Casimir inequalities for the spin-(½, ½, 3/2) Heisenberg comb with two-spin teeth

Each cell n ∈ ℤ has spins aₙ, bₙ and cₙ of lengths ½, ½ and 3/2 (ħ = 1), and

H = Σₙ [2 (aₙ·aₙ₊₁ + aₙ·bₙ) + 3 bₙ·cₙ].

Bound the ground-state energy per cell, e, in exact rationals by adding angular momenta.

Bounds and percentage ranges are rounded outwards (lower ends down, upper ends up). The gap and percentages come from the printed bounds.

Averaged over n, let x = ⟨aₙ·aₙ₊₁⟩, y = ⟨aₙ·bₙ⟩ and z = ⟨bₙ·cₙ⟩, so that e = 2x + 2y + 3z. A block here is two groups of spins, with one coupling inside each and one between them. The pairs in a group of total length A add up to [A(A + 1) − Σs(s + 1)]/2, and groups of lengths A ≥ B have a scalar product in [−B(A + 1), AB]. A block's lowest level is a linear inequality on the means, and a linear program combines these.

Single bonds give x ≥ −3/4, y ≥ −3/4 and z ≥ −5/4, so e ≥ −3/2 − 3/2 − 15/4 = −27/4 = −6.75.

Blocks of three spins:
- a₂·(a₁ + a₃) ≥ −½×(1 + 1), so x ≥ −1/2 (the last optimum had −3/4).
- b₁·(a₁ + c₁) ≥ −½×(2 + 1), so y + z ≥ −3/2 (was −2).
Then e = 2x + 2(y + z) + z ≥ −1 − 3 − 5/4 = −21/4 = −5.25. An optimal point is x = −1/2, y = −1/4, z = −5/4. Such blocks of four, five or six gain nothing in x, y and z alone.

All two-group blocks of up to six among seven consecutive spins (ordered a₁, b₁, c₁, a₂, …), with 15 unknowns, stay at −21/4.

From above, take products of blocks in which two groups at full length are coupled to their least total spin. The projection theorem gives the moments, and a bond between blocks has their product. Periods of 1, 2 and 3 cells were searched.
- Single spins, repeated every two cells: point a₁, c₁, b₂ up and b₁, a₂, c₂ down. Then x = −1/4, y = −1/4 and z = −3/4, so e ≤ −13/4 = −3.25.
- Pairs, repeated every two cells: couple c₁ with b₁ to total spin 1, pointing up, so that ⟨b₁·c₁⟩ = −5/4, ⟨cᶻ₁⟩ = 5/4 and ⟨bᶻ₁⟩ = −1/4; likewise c₂ with b₂, pointing down; point a₁ up and a₂ down. Then x = −1/4, y = −1/8 and z = −5/4, so e ≤ −9/2 = −4.5.
- Up to five spins, repeated every two cells: couple a₁ + c₁ (spin 2) with b₁ to total spin 3/2, pointing up, so that ⟨a₁·b₁⟩ = −3/8, ⟨b₁·c₁⟩ = −9/8, ⟨aᶻ₁⟩ = 9/20, ⟨cᶻ₁⟩ = 27/20 and ⟨bᶻ₁⟩ = −3/10; likewise a₂ + c₂ with b₂, pointing down. Then x = −81/400, y = −3/8 and z = −9/8, so e ≤ −453/100 = −4.53.

Numerically, locally translation-invariant density matrices on 9 spins certify e ≥ −4.958 (2 s for the best cluster tried), and a matrix-product state of bond dimension 32 certifies e ≤ −4.903 (3 s). The gap between the rational bounds −21/4 and −453/100 is 0.720, about 15% of |e| ≈ 4.903. By the numerical bounds, the rational lower bound's own error is 40 to 49% of that gap.

The matrix-product state has x = −0.406, y = −0.216 and z = −1.220 (uncertified). Its excess over −21/4 is the sum of each inequality's slack times its multiplier:

inequality | slack | multiplier | product
x ≥ −1/2 | 0.094 | 2 | 0.188
y + z ≥ −3/2 | 0.064 | 2 | 0.128
z ≥ −5/4 | 0.030 | 1 | 0.030

These products, from the rounded means, add up to 0.346.

With coupling J on the z bonds, e = 2x + 2y + Jz. Other blocks then matter too:
- a₁·(b₁ + a₂) ≥ −½×(1 + 1), so x + y ≥ −1.
- a₂·(a₁ + b₂ + a₃) ≥ −½×(3/2 + 1), so 2x + y ≥ −5/4.

J | optimal x, y, z | e ≥
0 to 1 | −1/4, −3/4, −3/4 | −2 − (3/4)J
1 to 8 | −1/2, −1/4, −5/4 | −3/2 − (5/4)J